Exactly solvable pieces for the SU(4) Heisenberg model on the simplex-decorated CdSO₄ net, J = (1, 1/2, 3/4, 2/3, 1)

SU(4) spins, each with four colours, sit on the infinite CdSO₄ net with every site replaced by a fully connected group of sites, one for each of its bonds. Its 3D cell has eight sites (A1 to A4, B1 to B4), and A2(1,0,0) is A2 shifted by (1,0,0) cells. Each cell's 16 bonds form five symmetry classes:
class 1, J₁ = 1: A1–B1, A1–B2, A2–B1, A2–B2, A3–B3, A3–B4, A4–B3, A4–B4 (making squares)
class 2, J₂ = 1/2: A1–A2, A3–A4 (making dimers)
class 3, J₃ = 3/4: B1–B2, B3–B4 (making dimers)
class 4, J₄ = 2/3: A1–A2(1,0,0), A3–A4(0,−1,0) (making dimers)
class 5, J₅ = 1: B1–B3, B2–B4(0,0,1) (making dimers)
H = Σ J Pᵢⱼ counts each bond once, and Pᵢⱼ swaps two sites' colours. Bound the ground-state energy per site, e.

Decimal bounds are rounded outwards (lower ones down, upper ones up). Gaps and percentages come from the printed numbers.

Let pₖ be the mean of ⟨P⟩ over class k. The classes have 1, 1/4, 1/4, 1/4 and 1/4 bonds per site, so e = p₁ + (1/8)p₂ + (3/16)p₃ + (1/6)p₄ + (1/4)p₅. An operator inequality on a small piece, averaged over its symmetry copies, constrains p₁, p₂, p₃, p₄ and p₅ in any state. Minimizing e under such constraints gives a lower bound. A piece's sites are numbered as listed. The sum C of all swaps within a set equals Σ (column − row) over the boxes of its Young diagram, which has at most four rows, and subsets' diagrams combine by the Littlewood–Richardson rule. Diagrams are given by row lengths, in the order of the C terms.

Single bonds allow −1 ≤ p₁, p₂, p₃, p₄, p₅ ≤ 1, so e ≥ −83/48, with the optimum p = (−1, −1, −1, −1, −1).

Stars.
(a) On the four-arm star {A1, A2, B1, B2, A2(1,0,0)}, P₁₂+P₁₃+P₁₄+P₁₅ = C(1…5) − C(2…5) has minimum −3, at [2,1³] [2,1,1] (C = −5, −2), and next −2, for example at [2,2,1] [2,2] (C = −2, 0). Its bonds 1–3, 1–4 (class 1), 1–2 (class 2) and 1–5 (class 4) give 2p₁ + p₂ + p₄ ≥ −3, which the last optimum's −4 violates.
(b) The four-arm star {B1, A1, A2, B2, B3} has the levels of (a). Its bonds 1–2, 1–3 (class 1), 1–4 (class 3) and 1–5 (class 5) give 2p₁ + p₃ + p₅ ≥ −3, which the last optimum's −4 violates.
By p₁ ≥ −1, p₄ ≥ −1, p₅ ≥ −1, (a) and (b), e = (3/8)p₁ + (1/24)p₄ + (1/16)p₅ + (1/8)(2p₁ + p₂ + p₄) + (3/16)(2p₁ + p₃ + p₅) ≥ −3/8 − 1/24 − 1/16 − 3/8 − 9/16 = −17/12, now at p = (−1, 0, 0, −1, −1).

Simplices gain nothing, as p = (−1, 0, 0, −1, −1) still satisfies all 3 inequalities kept for these pieces, which aren't listed here.

Complete multipartite pieces gain nothing, as p = (−1, 0, 0, −1, −1) still satisfies both inequalities kept for these pieces: 4p₁ ≥ −4, from equal weights on the square {A1, A2, B1, B2} (opposite corners first); and 2p₁ + p₂ + p₃ ≥ −4, from equal weights on the square {A1, B1, A2, B2} (opposite corners first).

Pieces with weighted inner bonds.
(c) On the triangle {A1, B1, B2}, 2(P₁₂+P₁₃) − P₂₃ = 2C(1…3) − 3C(2,3) has minimum −3, at [1³] [1,1] (C = −3, −1) and [2,1] [2] (C = 0, 1), and next 3, for example at [2,1] [1,1] (C = 0, −1). Its bonds 1–2, 1–3 (class 1) and 2–3 (class 3), counted with their weights, give 4p₁ − p₃ ≥ −3, which the last optimum's −4 violates.
By p₄ ≥ −1, (a), (b) and (c), e = (1/24)p₄ + (1/8)(2p₁ + p₂ + p₄) + (1/4)(2p₁ + p₃ + p₅) + (1/16)(4p₁ − p₃) ≥ −1/24 − 3/8 − 3/4 − 3/16 = −65/48, now at p = (−5/6, −1/3, −1/3, −1, −1).

Trial states give upper bounds.
A group of n sites, antisymmetrized in n colours, has P = −1 inside. Between groups of n and m sites with s colours in common, ⟨P⟩ = s/(nm).
Colour {A1, B1, B2} with 1,2,3, {A2} with 4, {A3} with 2 and {A4, B3, B4} with 1,3,4, and repeat in every cell. Then p₁ = (4 × (−1) + 4 × 0)/8 = −1/2, p₂ = 0, p₃ = −1, p₄ = 0 and p₅ = 2/9, so e ≤ −91/144 < −0.6319.
Colour {A1, A2, B1, B2} with 1,2,3,4 and {A3, A4, B3, B4} with 1,2,3,4, and repeat in every cell. Then p₁ = −1, p₂ = −1, p₃ = −1, p₄ = 1/4 and p₅ = 1/4, so e ≤ −29/24 < −1.2083.
Random colours have e = 83/192, and the second state gains 105/64 on that.

Each row keeps the pieces above it, except in the last column. Gaps run from the exact fractions above to the −29/24 of the second state, relative to that gain.
pieces added | inequalities kept for these pieces (the strongest for each left side) | e ≥ | gap | e ≥ from these and single bonds
single bonds | 10 | −1.7292 | 32% | −1.7292
stars | 15 | −1.4167 | 13% | −1.4167
simplices | 3 | −1.4167 | 13% | −1.7292
complete multipartite pieces | 2 | −1.4167 | 13% | −1.7292
pieces with weighted inner bonds | 52 | −1.3542 | 8.9% | −1.7292
Of the inequalities kept in all rows together, 67 aren't printed above, as no bound in the table needs them.

So −1.3542 ≤ e ≤ −1.2083. The second state leaves slack 5/4 in p₄ ≥ −1, 1/4 in (a), 1/4 in (b) and 0 in (c). Multiplied by 1/24, 1/8, 1/4 and 1/16, that is 36%, 21%, 43% and 0% of the gap of 7/48. With e ≤ −29/24, single bonds and the lettered inequalities force p₁ ≤ −0.479; p₃ ≤ 0.056; p₄ ≤ 0.625; p₅ ≤ 0.584. Separable pairs have p₁ ≥ 0, so there are entangled bonds in class 1.

Varying J₂ alone also uses:
  4p₁ − p₂ ≥ −3, from weights 2 (1–2, 1–3) and −1 (2–3) on the triangle {B1, A1, A2}
The bound is then a broken line:
J₂ | optimal p | e ≥
0 to 2/3 | (−5/6, −1/3, −1/3, −1, −1) | −21/16 − (1/12)J₂
2/3 to 2 | (−5/6, −1, −1/3, −1/3, −1) | −173/144 − (1/4)J₂